A moment bootstrap for the site-dependent Hubbard model on a chain with four-rings and five sites per cell at n = 1

Spin-½ electrons move on an infinite one-dimensional lattice with sites A, B, C, D and E in each cell. Each cell's bonds, with the far end's cell offset in brackets, are of two types:
  α: A–B, A–E, B–D, D–E
  β: B–C, C–E, B–C(1), E–C(1)
Coordination numbers are 2 for A and D, and 4 for B, C and E.

  H = −Σ_bonds t T_ij + Σ_sites (U/2) q_i²,

with T_ij = Σ_σ (c†_iσ c_jσ + h.c.) and q_i = n_i − 1. Here t = 1; U = 4 on A, C and D; U = 0 on B and E. There is n = 1 electron per site, and e is the ground-state energy per site. Which families of operators raise the lower bound on e most?

Bounds on e are rounded outwards (lower ones down, upper ones up). Gaps and percentages come from the rounded bounds.

For any operators O_a, the matrix ⟨O_a† O_b⟩ is positive semidefinite. The expectation values (moments) of a ground state averaged over the symmetries of H, particle–hole included, obey this. So the least energy of all symmetric moments that do, and that have the given density, is a lower bound, which a sum of squares certifies. Sites are named by position, so B1 is site B of cell 1. The equations of motion
  [c↑(A0), H] = 4(n↓(A0) − ½) c↑(A0) − [c↑(B0) + c↑(E0)],
  [c↑(B0), H] = −[c↑(A0) + c↑(C0) + c↑(D0) + c↑(C1)],
  [c↑(C1), H] = −[c↑(B0) + c↑(E0) + c↑(B1) + c↑(E1)] + 4(n↓(C1) − ½) c↑(C1)
suggest which O to try.

Positive density matrices on single bonds, kept throughout, give e ≥ −2.65577. At that optimum the amplitudes g = ⟨c†_i↑ c_j↑⟩ around site B have Σg² = 4 × 0.4914² ≈ 0.966, above Pauli's limit ⟨n↑⟩(1 − ⟨n↑⟩) = 0.500 × 0.500 ≈ 0.250. Operators are taken from windows: those of radius 0 to 3, counted in bonds, around the sites B0 C0 hold 2, 8, 13 and 18 sites. Taking as O every c_i and c†_i in the largest window gives −1.07384. That optimum has Σg² = 2 × 0.182² + 2 × 0.166² ≈ 0.121. The site is empty, spin up, spin down or doubly occupied with probabilities 0.017, 0.483, 0.483 and 0.017, for which Cauchy–Schwarz allows 0.483(√0.017 + √0.017)² ≈ 0.033, so no state has these moments. Adding b_iσ = (2n_i,−σ − 1)c_iσ gives −0.93178. With windows of radius 0, 1, 2 and 3 this bound is −2.65577, −0.96819, −0.93688 and −0.93178.

Upper bounds come from trial states. Uncorrelated sites, filled at random so as to minimize just the on-site terms, have energy 0. A Hartree–Fock state (local spins up to 0.40, a net spin of 0.20 per site) gives e ≤ −0.81848. Matrix-product states of bond dimension 16, 40 and 100 give e ≤ −0.83842, −0.83919 and −0.83920, the last with Sᶻ = 1 per cell. A gap is the distance from a lower bound to −0.83920, relative to the energy 0.83920 gained over the uncorrelated sites.

Each round now tries every remaining family and keeps the best. One-site operators fill the window of radius 3, and the others that of radius 2, which has 18 bonds. Here a pair i, j is a bond; l is two bonds from i; S is the spin. Adjoints and all spin components are included. The 4-site ρ is the density matrix of the sites A0 B0 C0 E0. A ground state also has ⟨[H, O]⟩ = 0, which is tried for number-conserving O of low degree whose equation needs no new moments. Trials above a size limit were skipped. Each entry is the rise of the rounded lower bound, in percent of the distance 0.09258 from −0.93178 to the upper bound, and 0 stands for anything under 0.05.
family | new moments at first | round 1 | round 2 | round 3 | round 4 | round 5 | round 6
{n_i, n_i², S_i, c†_i c_j} | 208 | 0 | 0 | 0 | 0 | 0 | 0
{c_i c_i, c_i c_j} | 80 | 0 | 0 | 0 | 0 | 0.2 | 0
q_i c_j | 113 | 0 | 0.2 | 0.3 | 0.6 | 0.7 | kept
S_i c_j | 145 | 79.8 | kept | kept | kept | kept | kept
c†_i c_j c_j | 112 | 0 | 0.1 | 0.1 | 0.7 | kept | kept
S_i S_j | 73 | 0 | 0 | 0 | 0 | 0 | 0
q_i q_j | 34 | 0 | 0 | 0 | 0 | 0 | 0
S_i b_j | 145 | 0 | 0.3 | 0.3 | 0.5 | 0.2 | not tried
q_i b_j | 113 | 0 | 0 | 0.1 | 0.1 | 0.3 | not tried
S_i c_l | 265 | 77.1 | 7.5 | kept | kept | kept | kept
S_i S_l | 143 | 0 | 0 | 0 | 0 | 0 | 0
4-site ρ | 256 | 7.7 | 4.4 | 0.5 | kept | kept | kept
⟨[H, O]⟩ = 0 | 0 | 0.3 | 0.3 | 0.1 | 0.4 | 0.3 | 0.3
Once 4-site ρ is in, the gain from c†_i c_j c_j grows from 0.1% to 0.7%. Most of what S_i c_l offered in round 1 is also supplied by S_i c_j. Most of what 4-site ρ offered in round 2 is also supplied by S_i c_l.

In the ladder each row adds to those above it. The last columns are some uncertified means at one optimum. Sums and limits use their unrounded values.
added | moments | largest matrix | seconds for this solve alone | lower bound | gap | q_i² on A and D | T_ij on α | T_ij on β | S_i·S_j on α | S_i·S_j on β | Σg² | its Cauchy–Schwarz limit
bonds only | 15 | 4 | <0.1 | −2.65577 | 216% | 0.408 | 1.966 | 1.966 | −0.444 | −0.444 | 0.966 | 0.242
c_i | 21 | 18 | <0.1 | −1.07384 | 28% | 0.034 | 0.726 | 0.665 | −0.724 | −0.724 | 0.121 | 0.033
b_i | 48 | 36 | <0.1 | −0.93178 | 11% | 0.114 | 0.728 | 0.641 | −0.264 | −0.189 | 0.118 | 0.250
S_i c_j | 193 | 72 | <0.1 | −0.85791 | 2.2% | 0.142 | 0.676 | 0.656 | −0.074 | −0.089 | 0.111 | 0.237
S_i c_l | 592 | 118 | 0.6 | −0.85095 | 1.4% | 0.150 | 0.674 | 0.662 | −0.210 | −0.201 | 0.112 | 0.214
4-site ρ | 827 | 118 | 0.9 | −0.85053 | 1.4% | 0.149 | 0.672 | 0.664 | −0.177 | −0.174 | 0.112 | 0.232
c†_i c_j c_j | 1072 | 154 | 2 | −0.84987 | 1.3% | 0.149 | 0.672 | 0.663 | −0.116 | −0.122 | 0.111 | 0.237
q_i c_j | 1369 | 190 | 3 | −0.84926 | 1.2% | 0.150 | 0.672 | 0.663 | −0.104 | −0.107 | 0.111 | 0.245
⟨[H, O]⟩ = 0 | 1369 | 190 | 4 | −0.84898 | 1.2% | 0.149 | 0.676 | 0.658 | −0.102 | −0.103 | 0.111 | 0.244
A spin with four neighbours has Σ_j S_i·S_j ≥ −1.5. In the row 'b_i', site B holds a spin with probability 0.504, which allows −0.756, yet the sum is −0.907. The later rows respect this to 0.01 at that site.

From the bound −0.84898 after round 6, leaving out c_i costs 0.15938; b_i costs 0.02881; S_i c_j costs 0.01072; S_i c_l costs 0.00379; 4-site ρ costs 0.00119; c†_i c_j c_j costs 0.00080; q_i c_j costs 0.00064; ⟨[H, O]⟩ = 0 costs 0.00028.

The gap 0.00978 of the best bound splits among the terms of H by the difference of their uncertified means:
term | coefficient per site | mean in the bound | in the best trial state | part of the gap
q_i² on A and D | 0.8 | 0.1495 | 0.1552 | 0.0046
q_i² on C | 0.4 | 0.2458 | 0.2468 | 0.0004
T_ij on α bonds | −0.8 | 0.6758 | 0.6860 | −0.0082
T_ij on β bonds | −0.8 | 0.6578 | 0.6416 | 0.0130

Result: −0.84898 ≤ e ≤ −0.83920, a gap of 1.2%. The best mean-field energy found, −0.81848, is too high by 0.02072 to 0.03050.